Frustration among twelve commuting Pauli strings on six qubits

Each site has a spin ½ with Pauli matrices X, Y, Z, and a string is a product of these. Using the relations among its commuting terms, find the lowest eigenvalue E₀ of
  (a) H = −X₁Y₄ − Z₂X₅ − 2X₃Z₆ − 2Y₁Z₂X₃X₄ − X₁Y₂X₃Z₅ + 2X₁Z₂Y₃Y₆ − Y₁Y₂Z₄Y₅ + 2Y₁Z₃Z₄Y₆ − X₂X₃Y₄Y₅ − 2Z₂Y₃Y₄Y₆ − 2Z₂X₃X₅Z₆ + X₂Y₄Y₅Z₆
  (b) H = X₁Z₄ + 2X₂Z₅ − X₃Y₆ − X₁X₂Z₃Z₆ + 2X₁X₂Y₃X₆ − Z₁Y₂Y₄X₅ − 2Y₁X₂Y₄Y₆ − 2X₁Z₂X₅Y₆ + 2Y₁X₃Y₄Z₅ − 2Y₁Z₃X₄X₆ + X₁Y₃Z₅X₆ − Y₂X₃Z₄Y₅
  (c) H = −X₁X₄ − X₂Z₅ − 2Z₃Z₆ + 2X₁Z₂Z₃X₅ − Y₁Y₂Z₄X₅ − Z₁X₂Z₄Z₆ − Z₁Z₃Z₄Z₅ − 2Y₁Y₃Z₄X₆ − Z₁Y₃Y₄X₆ − X₁Y₃Z₅Y₆ + Z₁Z₄Z₅Z₆ − 2X₂Z₃Z₅Z₆
  (d) H = −Z₁X₄ − X₂Z₅ − Z₃X₆ − X₁X₂Z₃Z₄ − Y₁X₂Z₃Y₄ − Y₁Y₂Z₄X₅ + X₁Z₃Z₄Z₅ − X₁X₃Y₄Z₆ − X₂Y₃X₄Z₆ − X₂X₃X₄Y₆ − Y₂X₃X₅Z₆ + Y₃X₄Z₅Z₆

(a) Give each string the sign that H favours: g₁ = X₁Y₄, g₂ = Z₂X₅, g₃ = X₃Z₆, g₄ = Y₁Z₂X₃X₄, g₅ = X₁Y₂X₃Z₅, g₆ = −X₁Z₂Y₃Y₆, g₇ = Y₁Y₂Z₄Y₅, g₈ = −Y₁Z₃Z₄Y₆, g₉ = X₂X₃Y₄Y₅, g₁₀ = Z₂Y₃Y₄Y₆, g₁₁ = Z₂X₃X₅Z₆, g₁₂ = −X₂Y₄Y₅Z₆. With the projectors uₖ = (1 − gₖ)/2,
  H = −18 + 2u₁ + 2u₂ + 4u₃ + 4u₄ + 2u₅ + 4u₆ + 2u₇ + 4u₈ + 2u₉ + 4u₁₀ + 4u₁₁ + 2u₁₂.

Where a product is −1, at least one factor is −1. Among the frustrated products are
  g₁g₆g₁₀ = (−Z₂Y₃Y₄Y₆)(Z₂Y₃Y₄Y₆) = −1, so u₁ + u₆ + u₁₀ ≥ 1
  g₃g₉g₁₂ = (X₂Y₄Y₅Z₆)(−X₂Y₄Y₅Z₆) = −1, so u₃ + u₉ + u₁₂ ≥ 1
  g₂g₅g₆g₇g₈ = (−X₁X₂X₃Y₅)(−X₁Z₂Y₃Y₆)(Y₁Y₂Z₄Y₅)(−Y₁Z₃Z₄Y₆) = (Y₂Z₃Y₅Y₆)(Y₁Y₂Z₄Y₅)(−Y₁Z₃Z₄Y₆) = (Y₁Z₃Z₄Y₆)(−Y₁Z₃Z₄Y₆) = −1, so u₂ + u₅ + u₆ + u₇ + u₈ ≥ 1
With weights 2, 2 and 2 they add up to 2u₁ + 2u₂ + 2u₃ + 2u₅ + 4u₆ + 2u₇ + 2u₈ + 2u₉ + 2u₁₀ + 2u₁₂ ≥ 6. No coefficient exceeds H's, so E₀ ≥ −18 + 6 = −12.

The strings g₁, g₂, g₃, g₄, g₅ and g₆ are independent, so some state has g₁ = g₂ = g₃ = g₄ = g₅ = 1, g₆ = −1. In it
  g₇ = g₁g₂g₄g₅ = 1
  g₈ = −g₁g₄g₆ = 1
  g₉ = −g₁g₂g₅ = −1
  g₁₀ = −g₁g₆ = 1
  g₁₁ = g₂g₃ = 1
  g₁₂ = g₁g₂g₃g₅ = 1
It pays for g₆ and g₉, and has energy −18 + 4 + 2 = −12. The bounds meet, so E₀ = −12.

(b) Let g₁ = −X₁Z₄, g₂ = −X₂Z₅, g₃ = X₃Y₆, g₄ = X₁X₂Z₃Z₆, g₅ = −X₁X₂Y₃X₆, g₆ = Z₁Y₂Y₄X₅, g₇ = Y₁X₂Y₄Y₆, g₈ = X₁Z₂X₅Y₆, g₉ = −Y₁X₃Y₄Z₅, g₁₀ = Y₁Z₃X₄X₆, g₁₁ = −X₁Y₃Z₅X₆, g₁₂ = Y₂X₃Z₄Y₅. Then
  H = −18 + 2u₁ + 4u₂ + 2u₃ + 2u₄ + 4u₅ + 2u₆ + 4u₇ + 4u₈ + 4u₉ + 4u₁₀ + 2u₁₁ + 2u₁₂.

Among the frustrated products are
  g₂g₅g₁₁ = (X₁Y₃Z₅X₆)(−X₁Y₃Z₅X₆) = −1, so u₂ + u₅ + u₁₁ ≥ 1
  g₃g₄g₅ = (X₁X₂Y₃X₆)(−X₁X₂Y₃X₆) = −1, so u₃ + u₄ + u₅ ≥ 1
  g₆g₇g₈ = (−X₁Z₂X₅Y₆)(X₁Z₂X₅Y₆) = −1, so u₆ + u₇ + u₈ ≥ 1
With weights 2, 2 and 2 they add up to 2u₂ + 2u₃ + 2u₄ + 4u₅ + 2u₆ + 2u₇ + 2u₈ + 2u₁₁ ≥ 6, so E₀ ≥ −18 + 6 = −12.

The strings g₁, g₂, g₃, g₄, g₆ and g₇ are independent, so some state has g₁ = g₂ = g₃ = g₄ = g₇ = 1, g₆ = −1. In it
  g₅ = −g₃g₄ = −1
  g₈ = −g₆g₇ = 1
  g₉ = g₂g₃g₇ = 1
  g₁₀ = g₁g₄g₇ = 1
  g₁₁ = g₂g₃g₄ = 1
  g₁₂ = −g₁g₂g₃g₆g₇ = 1
It pays for g₅ and g₆, and has energy −18 + 4 + 2 = −12. The bounds meet, so E₀ = −12.

(c) Let g₁ = X₁X₄, g₂ = X₂Z₅, g₃ = Z₃Z₆, g₄ = −X₁Z₂Z₃X₅, g₅ = Y₁Y₂Z₄X₅, g₆ = Z₁X₂Z₄Z₆, g₇ = Z₁Z₃Z₄Z₅, g₈ = Y₁Y₃Z₄X₆, g₉ = Z₁Y₃Y₄X₆, g₁₀ = X₁Y₃Z₅Y₆, g₁₁ = −Z₁Z₄Z₅Z₆, g₁₂ = X₂Z₃Z₅Z₆. Then
  H = −16 + 2u₁ + 2u₂ + 4u₃ + 4u₄ + 2u₅ + 2u₆ + 2u₇ + 4u₈ + 2u₉ + 2u₁₀ + 2u₁₁ + 4u₁₂.

Among the frustrated products are
  g₃g₇g₁₁ = (Z₁Z₄Z₅Z₆)(−Z₁Z₄Z₅Z₆) = −1, so u₃ + u₇ + u₁₁ ≥ 1
  g₃g₄g₅g₆ = (−X₁Z₂X₅Z₆)(Y₁Y₂Z₄X₅)(Z₁X₂Z₄Z₆) = (−Z₁X₂Z₄Z₆)(Z₁X₂Z₄Z₆) = −1, so u₃ + u₄ + u₅ + u₆ ≥ 1
With weights 2 and 2 they add up to 4u₃ + 2u₄ + 2u₅ + 2u₆ + 2u₇ + 2u₁₁ ≥ 4, so E₀ ≥ −16 + 4 = −12.

The strings g₁, g₂, g₃, g₄, g₅ and g₈ are independent, so some state has g₁ = g₂ = g₃ = g₄ = g₈ = 1, g₅ = −1. In it
  g₆ = −g₃g₄g₅ = 1
  g₇ = −g₂g₄g₅ = 1
  g₉ = g₁g₈ = 1
  g₁₀ = −g₂g₃g₄g₅g₈ = 1
  g₁₁ = g₂g₃g₄g₅ = −1
  g₁₂ = g₂g₃ = 1
It pays for g₅ and g₁₁, and has energy −16 + 2 + 2 = −12. The bounds meet, so E₀ = −12.

(d) Let g₁ = Z₁X₄, g₂ = X₂Z₅, g₃ = Z₃X₆, g₄ = X₁X₂Z₃Z₄, g₅ = Y₁X₂Z₃Y₄, g₆ = Y₁Y₂Z₄X₅, g₇ = −X₁Z₃Z₄Z₅, g₈ = X₁X₃Y₄Z₆, g₉ = X₂Y₃X₄Z₆, g₁₀ = X₂X₃X₄Y₆, g₁₁ = Y₂X₃X₅Z₆, g₁₂ = −Y₃X₄Z₅Z₆. Then
  H = −12 + 2u₁ + 2u₂ + 2u₃ + 2u₄ + 2u₅ + 2u₆ + 2u₇ + 2u₈ + 2u₉ + 2u₁₀ + 2u₁₁ + 2u₁₂.

Among the frustrated products are
  g₂g₄g₇ = (X₁Z₃Z₄Z₅)(−X₁Z₃Z₄Z₅) = −1, so u₂ + u₄ + u₇ ≥ 1
  g₃g₉g₁₀ = (−X₂X₃X₄Y₆)(X₂X₃X₄Y₆) = −1, so u₃ + u₉ + u₁₀ ≥ 1
  g₁g₆g₈g₁₁ = (−X₁Y₂Y₄X₅)(X₁X₃Y₄Z₆)(Y₂X₃X₅Z₆) = (−Y₂X₃X₅Z₆)(Y₂X₃X₅Z₆) = −1, so u₁ + u₆ + u₈ + u₁₁ ≥ 1
With weights 2, 2 and 2 they add up to 2u₁ + 2u₂ + 2u₃ + 2u₄ + 2u₆ + 2u₇ + 2u₈ + 2u₉ + 2u₁₀ + 2u₁₁ ≥ 6, so E₀ ≥ −12 + 6 = −6.

The strings g₁, g₂, g₃, g₄, g₆ and g₈ are independent, so some state has g₁ = g₂ = g₃ = g₄ = g₆ = 1, g₈ = −1. In it
  g₅ = g₁g₄ = 1
  g₇ = −g₂g₄ = −1
  g₉ = g₄g₈ = −1
  g₁₀ = −g₃g₄g₈ = 1
  g₁₁ = −g₁g₆g₈ = 1
  g₁₂ = −g₂g₄g₈ = 1
It pays for g₇, g₈ and g₉, and has energy −12 + 2 + 2 + 2 = −6. The bounds meet, so E₀ = −6.